Bounds on CH₃⁷⁺ (line with spacings R, 2R and R, R = 1 bohr) carried over from other molecules

Two electrons move in the continuum around fixed nuclei: C, H(1), H(2) and H(3) lie on a line in that order, with spacings R, 2R and R, where R = 1. In atomic units Ĥ = h₁ + h₂ + 1/r₁₂, with h = −∇²/2 − 6/r_C − 1/r_H(1) − 1/r_H(2) − 1/r_H(3). Energies omit the nuclear repulsion, 1/1 + 6/1 + 1/2 + 1/3 + 6/3 + 6/4 ≈ 11.333. The point group is C∞v, of whose rotations about the z axis only multiples of 45° are used to sort the states. How well do certified results for other charges and sizes bound the energy E of its lowest singlet and triplet, with no new integral?

Bounds are rounded outwards (lower ones down, upper ones up), with L/κ and its weighted sum rounded down and the cost of missing charge up. Percentages come from the printed numbers.

Let another molecule have the certified lower bound L, and fit on some of these centres when enlarged κ times. Scaling gives κT − ΣZ/r + 1/r₁₂ ≥ L/κ with its charges Z, where T is the kinetic energy. From a library of solved molecules of comparable charge and size, a linear program picks some, with weights w that use no more repulsion than Ĥ has (Σw ≤ 1), and leave a share t = 1 − Σwκ ≥ 0 of T. If charges totalling z are missing once w is rounded down, they and tT are bounded like a hydrogenic atom, which costs z²/t for singlets and 5z²/(8t) for triplets. Then E is at least Σ wL/κ less that cost. Each row names a molecule, its charges and the centres that it is put on, and κ is the first two centres' distance here over that in the molecule (rounded up if irrational). The linear program is run with molecules of up to two, three and then four centres, and a run is left out if it closes under a tenth of the remaining gap to the direct upper bound below.

singlets of diatomics | L | κ | Z at C | Z at H(1) | Z at H(2) | Z at H(3) | L/κ | w
BeHe⁴⁺ (4, 2) on C, H(1) | −15.664 | 1/2 = 0.5 | 4 | 2 | 0 | 0 | −31.328 | 0.394
B₂⁸⁺ (5, 5) on C, H(3) | −29.508 | 4/2 = 2 | 5 | 0 | 0 | 5 | −14.754 | 0.03
CH⁵⁺ (6, 1) on C, H(1) | −34.009 | 1/1.25 = 0.8 | 6 | 1 | 0 | 0 | −42.512 | 0.211
NH⁶⁺ (7, 1) on C, H(2) | −45.582 | 3/2.5 = 1.2 | 7 | 0 | 1 | 0 | −37.985 | 0.257
ON¹³⁺ (8, 7) on H(3), H(2) | −73.250 | 1/1 = 1 | 0 | 0 | 7 | 8 | −73.250 | 0.106
weighted sum |  | 0.8402 | 4.791 | 0.999 | 0.999 | 0.998 | −39.2826 | 0.998

With z = 1.209 + 0.001 + 0.001 + 0.002 and t = 0.1598, E ≥ −39.2826 − 9.2076 = −48.4902.

singlets of up to four centres | L | κ | Z at C | Z at H(1) | Z at H(2) | Z at H(3) | L/κ | w
BeH₃⁵⁺ (4, 1, 1, 1) on C, H(1), H(2), H(3) | −16.206 | 1/1.25 = 0.8 | 4 | 1 | 1 | 1 | −20.258 | 0.045
BH₃⁶⁺ (5, 1, 1, 1) on C, H(1), H(2), H(3) | −24.571 | 1/1.25 = 0.8 | 5 | 1 | 1 | 1 | −30.714 | 0.954
weighted sum |  | 0.7992 | 4.95 | 0.999 | 0.999 | 0.999 | −30.2128 | 0.999

With z = 1.05 + 0.001 + 0.001 + 0.001 and t = 0.2008, E ≥ −30.2128 − 5.5220 = −35.7348. From above, the library's best singlet trial function for this shape, that of BH₃⁶⁺ (5, 1, 1, 1) on C, H(1), H(2), H(3), with κ = 0.8, has T ≤ 22.012, 1/r₁₂ ≤ 2.813 and Σ1/r ≥ 9.369 at C, 1.611 at H(1), 0.534 at H(2) and 0.400 at H(3), so E ≤ 22.012/0.8² + (2.813 − 6·9.369 − 1.611 − 0.534 − 0.400)/0.8 ≤ −35.538.

triplets of diatomics | L | κ | Z at C | Z at H(1) | Z at H(2) | Z at H(3) | L/κ | w
B₂⁸⁺ (5, 5) on C, H(3) | −29.508 | 4/2 = 2 | 5 | 0 | 0 | 5 | −14.754 | 0.006
CH⁵⁺ (6, 1) on C, H(1) | −23.370 | 1/1.25 = 0.8 | 6 | 1 | 0 | 0 | −29.213 | 0.216
NH⁶⁺ (7, 1) on C, H(2) | −30.191 | 3/2.5 = 1.2 | 7 | 0 | 1 | 0 | −25.160 | 0.395
NLi⁸⁺ (7, 3) on C, H(1) | −36.547 | 1/1.25 = 0.8 | 7 | 3 | 0 | 0 | −45.684 | 0.261
OB¹¹⁺ (8, 5) on H(3), H(2) | −56.676 | 1/1 = 1 | 0 | 0 | 5 | 8 | −56.676 | 0.12
weighted sum |  | 0.9876 | 5.918 | 0.999 | 0.995 | 0.99 | −35.0614 | 0.998

With z = 0.082 + 0.001 + 0.005 + 0.01 and t = 0.0124, E ≥ −35.0614 − 0.4841 = −35.5455.

triplets of up to four centres | L | κ | Z at C | Z at H(1) | Z at H(2) | Z at H(3) | L/κ | w
BeH₃⁵⁺ (4, 1, 1, 1) on C, H(1), H(2), H(3) | −12.316 | 1/1.25 = 0.8 | 4 | 1 | 1 | 1 | −15.395 | 0.045
BH₃⁶⁺ (5, 1, 1, 1) on C, H(1), H(2), H(3) | −17.767 | 1/1.25 = 0.8 | 5 | 1 | 1 | 1 | −22.209 | 0.954
weighted sum |  | 0.7992 | 4.95 | 0.999 | 0.999 | 0.999 | −21.8802 | 0.999

With z = 1.05 + 0.001 + 0.001 + 0.001 and t = 0.2008, E ≥ −21.8802 − 3.4513 = −25.3315. From above, the library's best triplet trial function for this shape, that of BH₃⁶⁺ (5, 1, 1, 1) on C, H(1), H(2), H(3), with κ = 0.8, has T ≤ 14.882, 1/r₁₂ ≤ 0.915 and Σ1/r ≥ 6.037 at C, 2.307 at H(1), 0.621 at H(2) and 0.445 at H(3), so E ≤ 14.882/0.8² + (0.915 − 6·6.037 − 2.307 − 0.621 − 0.445)/0.8 ≤ −25.096.

Solving this system directly shows the losses. In brackets is each bound's distance from the direct upper bound, relative to the ionization energy (the ion's ground energy, from a separate trial function, less this level's upper bound: −19.586 + 35.579 = 15.993 for ¹Σ⁺, −19.586 + 25.150 = 5.564 for ³Σ⁺):

spin | direct enclosure | direct, without electron repulsion | carried lower bounds | carried upper bound
singlet | [−35.5798142, −35.5797996] | −39.240 (23%) | −48.4902 (81%), −35.7348 (0.97%) | −35.538 (0.26%)
triplet | [−25.151166, −25.150613] | −26.382 (22%) | −35.5455 (187%), −25.3315 (3.3%) | −25.096 (0.98%)

The carried bounds alone put the triplet at least 10.2065 above the singlet.